Weighted cluster bounds for the attractive Hubbard model on the orthogonal-dimer chain at n = 1

Spin-½ electrons move on an infinite one-dimensional lattice with sites A, B, C and D in each cell. Each cell's bonds, with the far end's cell offset in brackets, are of three types:
  α (sides): A–B, A–C, B–D, C–D, with t = 1
  β (dimers): B–C, with t = 0.7
  γ (dimers): D–A(1), with t = 0.7
Each site has three bonds.

  H = −Σ_bonds t T_ij + Σ_sites U d_i,

with T_ij = Σ_σ (c†_iσ c_jσ + h.c.), n_i = n_i↑ + n_i↓ and d_i = n_i↑ n_i↓. Here U = −1. There is n = 1 electron per site, and e is the ground-state energy per site. How well do clusters of 2 to 8 sites, and stars, bound e from below?

Bounds are rounded outwards (lower ones down, upper ones up), and levels are rounded down unless marked “about”. Unless stated otherwise, gaps and percentages come from the printed numbers.

Single bonds. Sharing each site's terms equally among its bonds writes H as a sum of two-site operators h.
  α, 4 per cell (1 = A, 2 = B): h = −T_12 − (1/3)(d_1 + d_2). With N = 0 to 4 electrons the lowest levels are 0, −1, −1/6 − (1/6)√145 ≥ −2.1736, −4/3 and −2/3.
  β, 1 per cell (1 = B, 2 = C): h = −0.7 T_12 − (1/3)(d_1 + d_2). The levels are 0, −0.7, −1/6 − (1/30)√1789 ≥ −1.5766, −31/30 and −2/3.
  γ, 1 per cell (1 = D, 2 = A): the same h as β.
The minima add, so e ≥ [4 × (−2.1736) − 1.5766 − 1.5766]/4 = −2.9619.

Stars. Give each site its own terms, with μ = −0.5, and half of each of its bonds. Its neighbours then enter through a single orbital 2, with hopping ½√(Σt²).
  A and D: Σt² = 2 × 1² + 0.7², so h = −√0.6225 T_12 − d_1 + 0.5 n_1, with lowest levels 0, 0.25 − 0.05√274 ≥ −0.5777, 0.25 − 0.05√1021 ≥ −1.3477, 0.25 − 0.05√274 ≥ −0.5777 and 0 for N = 0 to 4.
  B and C: Σt² = 2 × 1² + 0.7², so h = −√0.6225 T_12 − d_1 + 0.5 n_1, with lowest levels 0, 0.25 − 0.05√274 ≥ −0.5777, 0.25 − 0.05√1021 ≥ −1.3477, 0.25 − 0.05√274 ≥ −0.5777 and 0 for N = 0 to 4.
So e ≥ [2 × (−1.3477) + 2 × (−1.3477) − 0.5 × 4]/4 = −1.8477.

Upper bounds come from trial states. Uncorrelated sites, filled at random so as to minimize just the on-site terms, have energy −0.5. A Hartree–Fock state with no appreciable local spins and about equal densities on equivalent sites gives e ≤ −1.5318. Matrix-product states of bond dimension 16, 40 and 100 give e ≤ −1.5420, −1.5423 and −1.5425. A gap is the distance from a lower bound to −1.5425, relative to the energy −0.5 + 1.5425 = 1.0425 gained over the uncorrelated sites.

Anderson's clusters. Averaging a ground state over the lattice's symmetries keeps its energy and gives equivalent terms equal means. The equivalent sites are A ~ D and B ~ C. So if a cluster operator h has the same total coefficient, for each type of term, as one cell of H − μ Σ n_i, then 4e − 4μ = ⟨h⟩, which is at least the lowest level λ of h over all sectors of particle number and Sᶻ. Each bound has its own best μ, and a cluster's means refer to a mixture of the lowest states of h with the right density. Several clusters (I, II, …) may share h, and then their λ add. In equal sharing, each of them counts once for every symmetric copy that it has per cell. The table gives the lower bound on e when each total is shared equally, and when the shares are optimized. Sites are named by position, so B1 is site B of cell 1.
row | sites | shape | bonds | largest sector | equal weights | optimized | gap | seconds
(a) | A0 B0 C0; B0 D0 A1 | triangle; path | 2α 1β; 1α 1γ | 9 | −2.2733 | −1.9515 | 39% | 0.1
(b) | B0 C0 D0 A1 | triangle, one dangling site | 2α 1β 1γ | 36 | −1.9865 | −1.7704 | 22% | <0.1
(c) | A0 B0 C0 D0 A1 | two triangles, one dangling site | 4α 1β 1γ | 100 | −1.6200 | −1.5869 | 4.3% | 0.2
(d) | A0 B0 C0 D0 A1 B1 | two triangles, two dangling sites | 5α 1β 1γ | 400 | −1.7751 | −1.5869 | 4.3% | 0.6
(e) | D0 A1 B1 C1 D1 A2 | two triangles, two dangling sites | 4α 1β 2γ | 400 | −1.6370 | −1.5824 | 3.8% | 0.3
(f) | A0 B0 C0 D0 A1 B1 C1 | three triangles | 6α 2β 1γ | 1225 | −1.6617 | −1.5856 | 4.1% | 2
(g) | A0 B0 C0 D0 A1 B1 C1 D1 | four triangles | 8α 2β 1γ | 4900 | −1.5857 | −1.5681 | 2.5% | 5
With equal weights (d), (e) and (f) each lose to some smaller cluster. Optimized, (e) with 6 sites beats every equal-weight row.

Number the sites as listed, from 1. Row (a) has bonds α 12 13, β 23 in I and α 12, γ 23 in II. Its optimized weights, at μ = 0.19, round to
  h on I = −3.15(T_12 + T_13)/2 − 0.7 T_23 − 1.58 d_1 − 1.02(d_2 + d_3)/2 − 0.58 n_1 − 0.88(n_2 + n_3)/2.
  h on II = −0.85 T_12 − 0.7 T_23 − 0.82 d_2 + 0.4 d_3 − 0.98 d_1 + 0.4 n_2 − 0.2 n_3 + 0.5 n_1.
With 0, 1, 2, … electrons the lowest levels are about 0.00, −3.10, −6.661, −6.53, −6.662, −5.86, −5.52 on I; 0.00, −0.87, −1.910, −1.905, −1.898, −0.86, 0.00 on II. The proved minima give e ≥ [−6.6624 − 1.9101 + 0.19 × 4]/4 ≥ −1.9532. A separate certificate, not shown, has less rounded coefficients, and its own minima over all particle numbers give −1.9515.

Row (c) has bonds α 12 13 24 34, β 23, γ 45. Its optimized weights, at μ = 0.13, round to
  h = −1.61(T_12 + T_13)/2 − 2.39(T_24 + T_34)/2 − 0.7 T_23 − 0.7 T_45 − 0.25 d_1 − 1.89 d_4 + 0.14 d_5 − 2(d_2 + d_3)/2 − 0.2 n_1 + 0.26 n_4 − 0.32 n_5 − 0.26(n_2 + n_3)/2.
The levels are about 0.00, −2.51, −5.38, −6.09, −6.862, −6.866, −6.871, −6.852, −6.861, −5.80, −5.04. The proved minimum gives e ≥ [−6.8710 + 0.13 × 4]/4 ≥ −1.5878. A separate certificate with less rounded coefficients gives −1.5869.

Row (e) has bonds α 23 24 35 45, β 34, γ 12 56. Its optimized weights, at μ = 0.14, round to
  h = −4(T_23 + T_24 + T_35 + T_45)/4 − 0.7 T_34 − 0.7(T_12 + T_56)/2 − 0.13(d_1 + d_6)/2 − 1.87(d_2 + d_5)/2 − 2(d_3 + d_4)/2 − 0.21(n_1 + n_6)/2 − 0.07(n_2 + n_5)/2 − 0.28(n_3 + n_4)/2.
The levels are about 0.00, −2.50, −5.28, −5.80, −6.56, −6.71, −6.888, −6.84, −6.897, −6.84, −6.84, −5.85, −5.12. The proved minimum gives e ≥ [−6.8971 + 0.14 × 4]/4 ≥ −1.5843. A separate certificate with less rounded coefficients gives −1.5824.

Row (g) has bonds α 12 13 24 34 56 57 68 78, β 23 67, γ 45. In its certificate, at μ = 0.1, h is the sum over rows of the coefficient times the average of the operators.
operators | equal share | mean at equal shares (uncertified) | optimized coefficient, rounded
T_ij on α bonds, total −4:
  T_12, T_13, T_68, T_78 | 1/2 | 0.86 | −1.24
  T_24, T_34, T_56, T_57 | 1/2 | 0.92 | −2.76
d_i on A and D, total −2:
  d_1, d_8 | 1/2 | 0.59 | −0.11
  d_4, d_5 | 1/2 | 0.42 | −1.89
n_i on A and D, total −0.2:
  n_1, n_8 | 1/2 | 1.50 | 0.06
  n_4, n_5 | 1/2 | 1.26 | −0.26
The terms that leave no choice add −0.7(T_23 + T_67)/2 − 0.7 T_45 − 2(d_2 + d_3 + d_6 + d_7)/4 − 0.2(n_2 + n_3 + n_6 + n_7)/4.
The levels are about 0.00, −1.66, −3.54, −4.77, −6.11, −6.36, −6.669, −6.652, −6.672, −6.62, −6.639, −6.59, −6.60, −6.28, −5.99, −5.32, −4.80. The proved minimum gives e ≥ [−6.6721 + 0.1 × 4]/4 ≥ −1.5681. Equal weights let ⟨n_1⟩ exceed ⟨n_4⟩ by 0.24, and the optimum brings both to about 1.38.

Reweighting (g) gains 0.0176, or 41% of its gap at equal weights. By the unrounded bounds of separate runs, reweighting only d_i gives 40% of that gain, only n_i gives 35% and only T_ij gives 3%. Reweighting all but d_i gives 75%, all but n_i gives 96% and all but T_ij gives 40%.

The gap 0.0256 of (g) splits among the terms of H by the difference of their uncertified means:
term | coefficient per site | mean in the bound | in the best trial state | part of the gap
T_ij on α bonds | −1 | 0.9165 | 0.9360 | −0.020
T_ij on β bonds | −0.175 | 1.1570 | 1.1425 | 0.003
T_ij on γ bonds | −0.175 | 0.7729 | 0.5124 | 0.046
d_i on A and D | −0.5 | 0.5033 | 0.5288 | −0.013
d_i on B and C | −0.5 | 0.1242 | 0.1050 | 0.010

Result: −1.5681 ≤ e ≤ −1.5425, a gap of 2.5%. The lower bound comes from row (g), as worked above. The best mean-field energy found, −1.5318, is too high by 0.0107 to 0.0363.